A sum of squares for the Hubbard model on a star with four arms

The operator cᵢσ removes an electron of spin σ, with nᵢσ = c†ᵢσcᵢσ and nᵢ = nᵢ↑ + nᵢ↓. Summing over both spins, over all sites and over the bonds 1–2, 1–3, 1–4, 1–5, H = −Σ t(c†ᵢσcⱼσ + h.c.) + Σ U nᵢ↑nᵢ↓. There are N particles. Enclose the lowest eigenvalue E₀ for
  t = 3; U = −4; N = 4

Bounds are rounded outwards (lower ones down, upper ones up). Unless stated otherwise, percentages come from the rounded numbers as printed.

The aim is to write the energy as a constant plus squares A†A, whose means cannot be negative. H is unchanged by complex conjugation, ↑ ↔ ↓ and the site permutations (2 3 4 5) and (2 3). Average the ground state over the group that these generate, and write ≃ between operators that then have equal means. Then H ≃ −48c†₁↑c₂↑ − 4n₁↑n₁↓ − 16n₂↑n₂↓. Take
  A₁ = 11c₁↑ − 5c₂↑ − 5c₃↑ − 5c₄↑ − 5c₅↑ − 2n₁↓c₁↑ − n₂↓c₂↑ − n₄↓c₄↑ − 2n₅↓c₅↑
    A₁†A₁ = 121n₁↑ + 25n₂↑ + 25n₃↑ + 25n₄↑ + 25n₅↑ − 40n₁↑n₁↓ + 11n₂↑n₂↓ + 11n₄↑n₄↓ + 24n₅↑n₅↓ − (55c†₁↑c₂↑ + 55c†₁↑c₃↑ + 55c†₁↑c₄↑ + 55c†₁↑c₅↑ − 25c†₂↑c₃↑ − 25c†₂↑c₄↑ − 25c†₂↑c₅↑ − 25c†₃↑c₄↑ − 25c†₃↑c₅↑ − 25c†₄↑c₅↑ − 10n₁↓c†₁↑c₂↑ − 10n₁↓c†₁↑c₃↑ − 10n₁↓c†₁↑c₄↑ − 10n₁↓c†₁↑c₅↑ + 11n₂↓c†₁↑c₂↑ − 5n₂↓c†₂↑c₃↑ − 5n₂↓c†₂↑c₄↑ − 5n₂↓c†₂↑c₅↑ + 11n₄↓c†₁↑c₄↑ − 5n₄↓c†₂↑c₄↑ − 5n₄↓c†₃↑c₄↑ − 5n₄↓c†₄↑c₅↑ + 22n₅↓c†₁↑c₅↑ − 10n₅↓c†₂↑c₅↑ − 10n₅↓c†₃↑c₅↑ − 10n₅↓c†₄↑c₅↑ − 2n₁↓n₂↓c†₁↑c₂↑ − 2n₁↓n₄↓c†₁↑c₄↑ − 4n₁↓n₅↓c†₁↑c₅↑ − n₂↓n₄↓c†₂↑c₄↑ − 2n₂↓n₅↓c†₂↑c₅↑ − 2n₄↓n₅↓c†₄↑c₅↑ + h.c.) ≃ 121n₁↑ + 100n₂↑ − 440c†₁↑c₂↑ + 300c†₂↑c₃↑ − 40n₁↑n₁↓ + 46n₂↑n₂↓ + 80n₁↑c†₁↓c₂↓ − 88n₂↑c†₁↓c₂↓ + 120n₂↑c†₂↓c₃↓ + 16n₁↑n₂↑c†₁↓c₂↓ + 10n₂↑n₃↑c†₂↓c₃↓
  A₂ = 9c†₁↑ + 5c†₂↑ + 5c†₃↑ + 5c†₄↑ + 5c†₅↑ + 2n₁↓c†₁↑ + n₂↓c†₂↑ + 2n₃↓c†₃↑ + n₄↓c†₄↑
    A₂†A₂ = 181 − 81n₁↑ + 40n₁↓ − 25n₂↑ + 11n₂↓ − 25n₃↑ + 24n₃↓ − 25n₄↑ + 11n₄↓ − 25n₅↑ − 40n₁↑n₁↓ − 11n₂↑n₂↓ − 24n₃↑n₃↓ − 11n₄↑n₄↓ − (45c†₁↑c₂↑ + 45c†₁↑c₃↑ + 45c†₁↑c₄↑ + 45c†₁↑c₅↑ + 25c†₂↑c₃↑ + 25c†₂↑c₄↑ + 25c†₂↑c₅↑ + 25c†₃↑c₄↑ + 25c†₃↑c₅↑ + 25c†₄↑c₅↑ + 10n₁↓c†₁↑c₂↑ + 10n₁↓c†₁↑c₃↑ + 10n₁↓c†₁↑c₄↑ + 10n₁↓c†₁↑c₅↑ + 9n₂↓c†₁↑c₂↑ + 5n₂↓c†₂↑c₃↑ + 5n₂↓c†₂↑c₄↑ + 5n₂↓c†₂↑c₅↑ + 18n₃↓c†₁↑c₃↑ + 10n₃↓c†₂↑c₃↑ + 10n₃↓c†₃↑c₄↑ + 10n₃↓c†₃↑c₅↑ + 9n₄↓c†₁↑c₄↑ + 5n₄↓c†₂↑c₄↑ + 5n₄↓c†₃↑c₄↑ + 5n₄↓c†₄↑c₅↑ + 2n₁↓n₂↓c†₁↑c₂↑ + 4n₁↓n₃↓c†₁↑c₃↑ + 2n₁↓n₄↓c†₁↑c₄↑ + 2n₂↓n₃↓c†₂↑c₃↑ + n₂↓n₄↓c†₂↑c₄↑ + 2n₃↓n₄↓c†₃↑c₄↑ + h.c.) ≃ 181 − 41n₁↑ − 54n₂↑ − 360c†₁↑c₂↑ − 300c†₂↑c₃↑ − 40n₁↑n₁↓ − 46n₂↑n₂↓ − 80n₁↑c†₁↓c₂↓ − 72n₂↑c†₁↓c₂↓ − 120n₂↑c†₂↓c₃↓ − 16n₁↑n₂↑c†₁↓c₂↓ − 10n₂↑n₃↑c†₂↓c₃↓
  A₃ = c†₄↑c₁↓ − 4c†₄↑c₄↓ (a G condition, as squares of one-body operators are called)
    A₃†A₃ = n₁↓ + 16n₄↓ − n₁↓n₄↑ − 16n₄↑n₄↓ − (4c†₁↓c₄↓ − 4n₄↑c†₁↓c₄↓ + h.c.) ≃ n₁↑ + 16n₂↑ − 8c†₁↑c₂↑ − n₁↑n₂↓ − 16n₂↑n₂↓ + 8n₂↑c†₁↓c₂↓
  (Σn − 4) ≃ −4 + 2n₁↑ + 8n₂↑, whose mean is 0
Let W = A₁†A₁ + A₂†A₂ + 20A₃†A₃ − 46(Σn − 4), and compare it with the energy term by term:
operator | coefficient in W | in 20H
c†₁↑c₂↑ | −440 − 360 + 20·(−8) = −960 | −960
n₁↑n₁↓ | −40 − 40 = −80 | −80
n₂↑n₂↓ | 46 − 46 + 20·(−16) = −320 | −320
n₁↑ | 121 − 41 + 20 − 46·2 = 8 | 0
n₂↑c†₁↓c₂↓ | −88 − 72 + 20·8 = 0 | 0
n₂↑ | 100 − 54 + 20·16 − 46·8 = −2 | 0
c†₂↑c₃↑ | 300 − 300 = 0 | 0
n₁↑c†₁↓c₂↓ | 80 − 80 = 0 | 0
n₂↑c†₂↓c₃↓ | 120 − 120 = 0 | 0
n₁↑n₂↑c†₁↓c₂↓ | 16 − 16 = 0 | 0
n₂↑n₃↑c†₂↓c₃↓ | 10 − 10 = 0 | 0
n₁↑n₂↓ | 20·(−1) = −20 | 0
1 | 181 − 46·(−4) = 365 | 0
So 20H ≃ W − 365 − 8n₁↑ + 2n₂↑ + 20n₁↑n₂↓. As ⟨W⟩ ≥ 0 and products of n's have means in [0, 1] and the other terms in [−½, ½], E₀ ≥ (−365 − 8)/20 = −18.65.

For an upper bound, fill the orthogonal orbitals (0, −1, −1, −1, 3) and (2, 1, 1, 1, 1) with both spins. Then γᵢⱼ = ⟨c†ᵢcⱼ⟩ for one spin is the sum of vᵢvⱼ/|v|² over the orbitals v, so γ₁₁ = 1/2, γ₂₂ = γ₃₃ = γ₄₄ = 5/24, γ₅₅ = 7/8, γ₁₂ = γ₁₃ = γ₁₄ = γ₁₅ = 1/4. By Wick's theorem, ⟨nᵢnⱼ⟩ = γᵢᵢγⱼⱼ − γᵢⱼ², without the last term for opposite spins, so ⟨n₁↑n₁↓⟩ = 1/4, ⟨n₂↑n₂↓⟩ = ⟨n₃↑n₃↓⟩ = ⟨n₄↑n₄↓⟩ = 25/576, ⟨n₅↑n₅↓⟩ = 49/64. This gives −48·(1/4) = −12 from the hopping and −4·(1/4) − 12·(25/576) − 4·(49/64) = −55/12 from the interaction. So ⟨H⟩ = −199/12 ≤ −16.5833.

Hence −18.65 ≤ E₀ ≤ −16.5833, a gap of 17% of the energy that the trial state gains by hopping (12). Numerically (uncertified) E₀ ≈ −17.4885, so the lower bound has 56% of the slack. Of the unrounded lower bound's slack in the ground state, in shares rounded to add up, the squares in turn hold 16%, 5%, 44%, and the leftover terms 35%.